He₂³⁺ at a bond length of 3 in a trap, lowest πu state: finding a lower bound with a short, complete proof

An electron moves around two fixed nuclei on the z axis: A, of charge 2, at z = −1.5, and B, of charge 2, at z = 1.5. Its distances are a from A, b from B and r from the origin. A harmonic trap of frequency 1.5 is centred on the origin. E is the lowest level with angular momentum 1 about the z axis. In atomic units, without the constant Coulomb energy between A and B,
  H = −∇²/2 + V, with V = −2/a − 2/b + 9r²/8.
A large variational calculation gives a computed E, which guides the searches but is not used in the proofs. The task is to prove a lower bound without a basis set, and to find an upper bound.

Use the prolate spheroidal coordinates λ = (a + b)/3 and μ = (a − b)/3, and let p = λ² − μ², so that λ ≥ 1, −1 ≤ μ ≤ 1 and V = 81(−1 + λ² + μ²)/32 − 8λ/(3p). The lowest state is unique and has no nodes beyond those that its symmetry forces, so it is χ times a function of λ and μ that is even in μ, where χ = x + iy. As ∇²χ = 0, ∇²(χf) = χΔf, where Δf = ∇²f + 2∇χ·∇f/χ. Then
  |∇λ|² = 4(λ² − 1)/(9p), |∇μ|² = 4(1 − μ²)/(9p), ∇λ·∇μ = 0, Δλ = 16λ/(9p), Δμ = −16μ/(9p).

The local energy of φ = χ exp(−S) is
  W = Hφ/φ = V + ΔS/2 − |∇S|²/2.
For any state ψ of this form, integration by parts gives ⟨ψ|H − W|ψ⟩ = ∫|∇ψ − ψ∇φ/φ|²/2 ≥ 0, so E ≥ inf W (Barta's inequality). Here S must be finite inside the region. It may have cusps, but no kink across a surface, which would add a delta function to W. To be checked by hand, the proof must be short, so allow at most 25 terms in the numerator of W minus a constant, as one fraction in λ and μ. Limits are for ε → 0⁺. Proved bounds are rounded outwards.

A beam search adds simple terms to S one at a time, within that limit, with constants sized from the variational calculation. At each step it keeps up to three forms of S, judged by their gap to the computed E and the length of the numerator, and in all it tries about 190. The steps below retrace the start of the winning form, and show in hindsight that all but the last fall short of the final bound. Each new term is compared with others that are picked afterwards, from those that do clearly worse, or from the best few of those that are too long for the search.

Start with S = αλ, for which
  W = −2α²(λ² − 1)/(9p) + 81(−1 + λ² + μ²)/32 + 8(α − 3)λ/(9p).
A search over simple configurations finds one that bounds inf W from above.
  At λ = 1.2, μ = 0 (in the midplane), W is W₁ = −11α²/162 + 20α/27 − 7981/7200.
So inf W ≤ W₁ = 72209/79200 − (11α − 60)²/1782. Whatever the coefficients, that is at most 0.92.

Some candidates for a term βf, with all the coefficients optimized (computed):
  f | terms in the numerator | best β | inf W
  ln(3 − μ²) | 14 | −0.92 | 0.95
  μ⁴/λ | 13 | no gain (meaning under about 1% of what is left to gain)
  λ² | 7 | 1.5 | 1.09
  1/(3 + λ + μ) + 1/(3 + λ − μ) | 48 | 15 | 1.04
The winning form has f = λ², for which Δf = 8(5λ² − 1)/(9p), so that S = αλ + βλ² and
  W = 4β(λ² − 1)/(9p) + 81(−1 + λ² + μ²)/32 + 8(α − 3)λ/(9p) + 16βλ²/(9p) − 2(α + 2βλ)²(λ² − 1)/(9p).
A search over simple configurations finds a few that bound inf W from above.
  At λ = 1/ε + 1, μ = 0 (far away, in the midplane), ε²W tends to C₁ = 81/32 − 8β²/9, which must not be negative.
  At λ = 1.2, μ = 0 (in the midplane), W is W₁ = −11α²/162 − 44αβ/135 − 88β²/225 + 20α/27 + 155β/81 − 7981/7200.
So inf W ≤ W₁ + C₁/15 = −11α²/162 − 44αβ/135 − 304β²/675 + 20α/27 + 155β/81 − 3383/3600, which is concave. Whatever the coefficients, that is at most 1.16.

Some candidates for a term γf, with all the coefficients optimized (computed):
  f | terms in the numerator | best γ | inf W
  1/(3 + λ + μ) + 1/(3 + λ − μ) | 49 | 12 | 1.18
  λμ² | 11 | 0.27 | 1.16
  μ² | 7 | 0.57 | 1.26
  μ²/(3 + λ) | 20 | 2.0 | 1.23
  ln(0.3 + λ²μ²) | 23 | 0.20 | 1.25
Another candidate within the limit, ln(0.2 + μ²), does better at this step. But the winning form has f = μ², for which Δf = 8(1 − 5μ²)/(9p), so that S = αλ + βλ² + γμ².
The winning form has one more term, ln(3 − μ²), which raises inf W to about 1.4168 (computed). But no short proof is found beyond this step, so stop here.
This step's optimum has α ≈ 1.06, β ≈ 1.54 and γ ≈ 0.567. To leave room to round the coefficients, aim for E ≥ 1.24.

Round the coefficients to fractions one at a time, optimizing the rest again. Repeat with larger denominators, and keep the shortest proof found. With S = 1.15λ + 1.5λ² + 0.55μ²,
  p(V − 1.24) = −8λ/3 − 3017λ²/800 + 81λ⁴/32 + 3017μ²/800 − 81μ⁴/32
  pΔS/2 = −2/3 + 46λ/45 + 10λ²/3 + 11/45 − 11μ²/9
  p|∇S|²/2 = 2(1.15 + 3λ)²(λ² − 1)/9 + 121μ²(1 − μ²)/450
The variables separate, as p(W − 1.24) = F + G with
  F = −671/1800 − λ/9 + 9131λ²/7200 − 23λ³/15 + 17λ⁴/32
  G = 11/45 + 16417μ²/7200 − 16289μ⁴/7200
Numerically, F is lowest near λ = 1.23, at −0.228, and G near μ = 0.00, at 0.244. As p > 0, it is enough to prove F ≥ −0.24 and G ≥ 0.24.
Clearing the denominators of F,
  N = 7200(0.24 + F) = −956 − 800λ + 9131λ² − 11040λ³ + 3825λ⁴
Put λ = 1 + v, with v ≥ 0. Then
  N = 160 − 358v − 1039v² + 4260v³ + 3825v⁴
Rounding each coefficient down gives N ≥ 20Q, where
  Q = 8 − 18v − 55v² + 210v³ + 190v⁴
    Its terms come closest to cancelling near v = 0.29, so try simple squares, including some that are small there, and choose among them by linear programming:
    = 6(1 − 3v)² + 4v(2 − 7v)² + 2 + 2v + 3v² + 14v³ + 190v⁴
Clearing the denominators of G,
  M = 7200(G − 0.24) = 32 + 16417μ² − 16289μ⁴
Using the symmetry, take 0 ≤ μ ≤ 1. Then rounding each coefficient down gives M ≥ 4R, where
  R = 8 + 4100μ² − 4075μ⁴ = 4075μ²(1 − μ²) + 8 + 25μ²
In the final forms, every term is a product of squares and of factors that are nonnegative in the allowed ranges, so W ≥ 1.24 everywhere, and E ≥ 1.24.

For an upper bound, try ψ = χP exp(−S), with S = αλ and P a polynomial. With the parameters optimized (computed), a constant polynomial gives 1.518.
For one more term in it, eight candidates are tried. The best, and a few of those that do clearly worse, would give:
  λ³: 1.492
  μ⁴: 1.478
  (1 − μ²)(λ² − 1): 1.445
Keep (1 − μ²)(λ² − 1).
The other seven are tried for the next term, and are listed in the same way:
  μ²: 1.429
  μ⁴: 1.438
  λμ²: 1.432
Keep μ².

Take S = 7λ and P = 3 + 5(1 − μ²)(λ² − 1) − 2μ². By the variational principle E ≤ ⟨WP² + |∇P|²/2⟩/⟨P²⟩, where ⟨X⟩ is the mean of X with weight |χ|² exp(−2S). Here
  W = V + ΔS/2 − |∇S|²/2 = 98/(9p) − 81/32 + 32λ/(9p) − 98λ²/(9p) + 81λ²/32 + 81μ²/32
  P² = 4 − 20λ² − 12μ² + 25λ⁴ + 50λ²μ² + 9μ⁴ − 50λ⁴μ² − 30λ²μ⁴ + 25λ⁴μ⁴
  |∇P|²/2 = (72(μ² − μ⁴) − 40λ²(5 − 4μ² − μ⁴) + 200λ⁴(1 − μ²))/(9p)
The volume element times |χ|² is proportional to (1 − μ²)(λ² − 1)(λ² − μ²), with μ from 0 to 1 and λ from 1 to ∞. Every integrand is then a polynomial times exp(−kλ), and the integrals Aₙ of λⁿ exp(−kλ) obey Aₙ = A₀ + nAₙ₋₁/k.
With the exact means, ⟨P²⟩ ≈ 20.485 and ⟨WP² + |∇P|²/2⟩ ≈ 29.298, which proves E ≤ 1.431.

Together, 1.24 ≤ E ≤ 1.431, a window of 0.191.